Moment hierarchy for the spin-1/2 XXZ model on the bilayer honeycomb lattice, J = (1, 1), Δ = 2

Spins 1/2 with Pauli matrices X, Y, Z sit on the infinite bilayer honeycomb lattice. Its 2D cell has four sites (A1 to A4), and A2(−1,0) is A2 shifted by (−1,0) cells. Each cell's eight bonds form two symmetry classes:
class 1, J₁ = 1: A1–A2, A1–A2(−1,0), A1–A2(0,−1), A3–A4, A3–A4(1,0), A3–A4(0,1) (in a layer, making separate nets)
class 2, J₂ = 1: A1–A4, A2–A3 (rungs, making dimers)
H = Σ J (XᵢXⱼ + YᵢYⱼ + Δ ZᵢZⱼ) counts each bond once, with Δ = 2. Bound the ground-state energy per site, e.

Bounds and proved ranges are rounded outwards (lower ends down, upper ends up). Gaps and percentages come from the printed numbers.

Let t₁, t₂ be the means of ⟨XX + YY⟩ over each class and z₁, z₂ those of ⟨ZZ⟩ over each class. Then e = 1.5 t₁ + 0.5 t₂ + 3z₁ + z₂. Averaged over spin rotations about z, a bond has ⟨XX⟩ = ⟨YY⟩ = t/2. One bond splits into blocks with ZZ = −1 and 1, with levels −4, 0, 2. Term by term, e ≥ −2 × 4 = −8.0000.

Any state bounds e from above. These repeat a unit along the given cell vectors, perhaps with commuting or disjoint gates on top, so that interval arithmetic can evaluate them on the infinite lattice.
optimized unit | repeated by | e ≤
four unentangled spins | (1,0) (0,1) | −4 + 10⁻⁶
four spins with 8 commuting gates exp(−iθSᶻSᶻ), one a bond, in local axes | (1,0) (0,1) | −4.3163
one 12-site cluster | (1,1) (1,−2) | −4.2496
one 12-site cluster joined by three 4-site gates | (1,1) (1,−2) | −4.3303

The matrix ⟨P†Q⟩ over any list of operators is positive semidefinite in every state. A ground state averaged over symmetries keeps its energy, so entries can be equated under translations and 24 point operations, and many vanish or coincide by spin symmetries and time reversal. Optimizing over the remaining entries, or moments, is a semidefinite program, whose dual certificate is verified in interval arithmetic. The list is centred on A1, with 1 included, and reach is the sum of an operator's sites' distances from the centre, in bonds. For example, with A1, A2, A4, A2(−1,0) as sites 0 to 3, the matrix's real part includes
P \ Q | X₀ | X₁ | X₂ | iZ₀Y₂ | iZ₀Y₃
X₀ | 1 | (1/2)t₁ | (1/2)t₂ | (1/2)t₂ | (1/2)t₁
X₁ | (1/2)t₁ | 1 | ⟨X₁X₂⟩ | 0 | 0
X₂ | (1/2)t₂ | ⟨X₁X₂⟩ | 1 | −z₂ | 0
iZ₀Y₂ | (1/2)t₂ | 0 | −z₂ | 1 | ⟨X₁X₂⟩
iZ₀Y₃ | (1/2)t₁ | 0 | 0 | ⟨X₁X₂⟩ | 1

rung | operators added (how many) | moments | e ≥ | relative gap to −4.3303 | uncertified t₁, t₂, z₁, z₂ | seconds
1 | X, Y, Z to reach 1 (15); H's own bond strings to reach 1 (12) | 8 | −4.6611 | 7.6% | −0.65, −0.65, −0.84, −0.84 | <0.1
2 | X, Y, Z to reach 5 (231); H's own bond strings to reach 5 (120) | 275 | −4.6611 | 7.6% | −0.65, −0.65, −0.84, −0.84 | 0.4
3 | other Pauli strings on bonds to reach 3 (96) | 339 | −4.3851 | 1.3% | −0.38, −0.40, −0.90, −0.91 | 0.7
4 | products of spins two steps apart to reach 2 (135) | 700 | −4.3698 | 0.91% | −0.37, −0.39, −0.90, −0.91 | 1
5 | three-spin products to reach 2 (162) | 1331 | −4.3532 | 0.53% | −0.37, −0.38, −0.90, −0.91 | 3
6 | H's own bond strings to reach 7 (228); other Pauli strings on bonds to reach 7 (456); three-spin products to reach 5 (891) | 5241 | −4.3388 | 0.20% | −0.34, −0.36, −0.91, −0.91 | 65
Three-spin products live on connected triples.

Starting from rung 5's −4.3532, each group of operators is either dropped or extended by one shell, and the extensions' gains were used to choose rung 6:
operators | e ≥ if dropped | next reach (how many) | moments | e ≥ if extended
X, Y, Z | −4.3610 | 6 (330) | 1740 | −4.3525
H's own bond strings | −4.3575 | 7 (228) | 1673 | −4.3485
other Pauli strings on bonds | −4.3591 | 5 (240) | 1623 | −4.3503
products of spins two steps apart | −4.3608 | 4 (486) | 2436 | −4.3471
three-spin products | −4.3698 | 3 (486) | 1606 | −4.3457
Dropping three-spin products costs most, 0.0166 or 72% of that rung's gap. Of the extensions that were run, that of three-spin products gains most, 0.0075 or 33% of that rung's gap. Adding other Pauli strings on bonds gained 0.276 at first, but only 0.0059 of that is lost by dropping them now.

Rung 6 raises the −8.0000 found by hand to −4.3388, with a separate certificate that isn't printed. So −4.3388 ≤ e ≤ −4.3303, which is 0.3303 to 0.3388 below the unentangled state's −4. Quantum Monte Carlo on 896 sites at temperature 1/10 gives an uncertified −4.3323 ± 0.0007. Minimizing and maximizing a mean under rung 5 and e ≤ −4.3303 bounds it too.
symmetry-averaged mean | rung 6, uncertified | best trial state | proved range
t₁ | −0.341 | −0.323 | −0.474 to −0.257
t₂ | −0.358 | −0.339 | −0.570 to −0.196
z₁ | −0.911 | −0.918 | not run
z₂ | −0.915 | −0.922 | −0.954 to −0.842
XX on A1–A3 (2 steps) | 0.033 | not run | 0.010 to 0.070
XX on A1–A1(1,0) (2 steps) | 0.019 | not run | 0.000 to 0.053
XX on A1–A2(1,−1) (3 steps) | −0.013 | not run | −0.085 to 0.063
XX on A1–A4(1,0) (3 steps) | −0.014 | not run | not run
XX on A1–A3(1,−1) (4 steps) | 0.009 | not run | not run

At other values of Δ, rung 5 and a state with commuting gates, its repeating unit and angles chosen afresh for each row, give these bounds, beside the rung's uncertified means:
Δ | e ≥ | e ≤ | relative gap | t₁ | t₂ | z₁ | z₂ | XX on A1–A3
0.5 | −2.4555 | −2.3361 | 5.1% | −1.09 | −1.13 | −0.26 | −0.27 | 0.42
1 | −2.7871 | −2.5578 | 9.0% | −0.91 | −0.97 | −0.46 | −0.49 | 0.28
1.5 | −3.4847 | −3.4067 | 2.3% | −0.50 | −0.53 | −0.82 | −0.83 | 0.08
2.5 | −5.2775 | −5.2577 | 0.38% | −0.28 | −0.29 | −0.94 | −0.94 | 0.02
3 | −6.2287 | −6.2169 | 0.19% | −0.23 | −0.24 | −0.96 | −0.96 | 0.02
4 | −8.1695 | −8.1644 | 0.062% | −0.17 | −0.17 | −0.98 | −0.98 | 0.01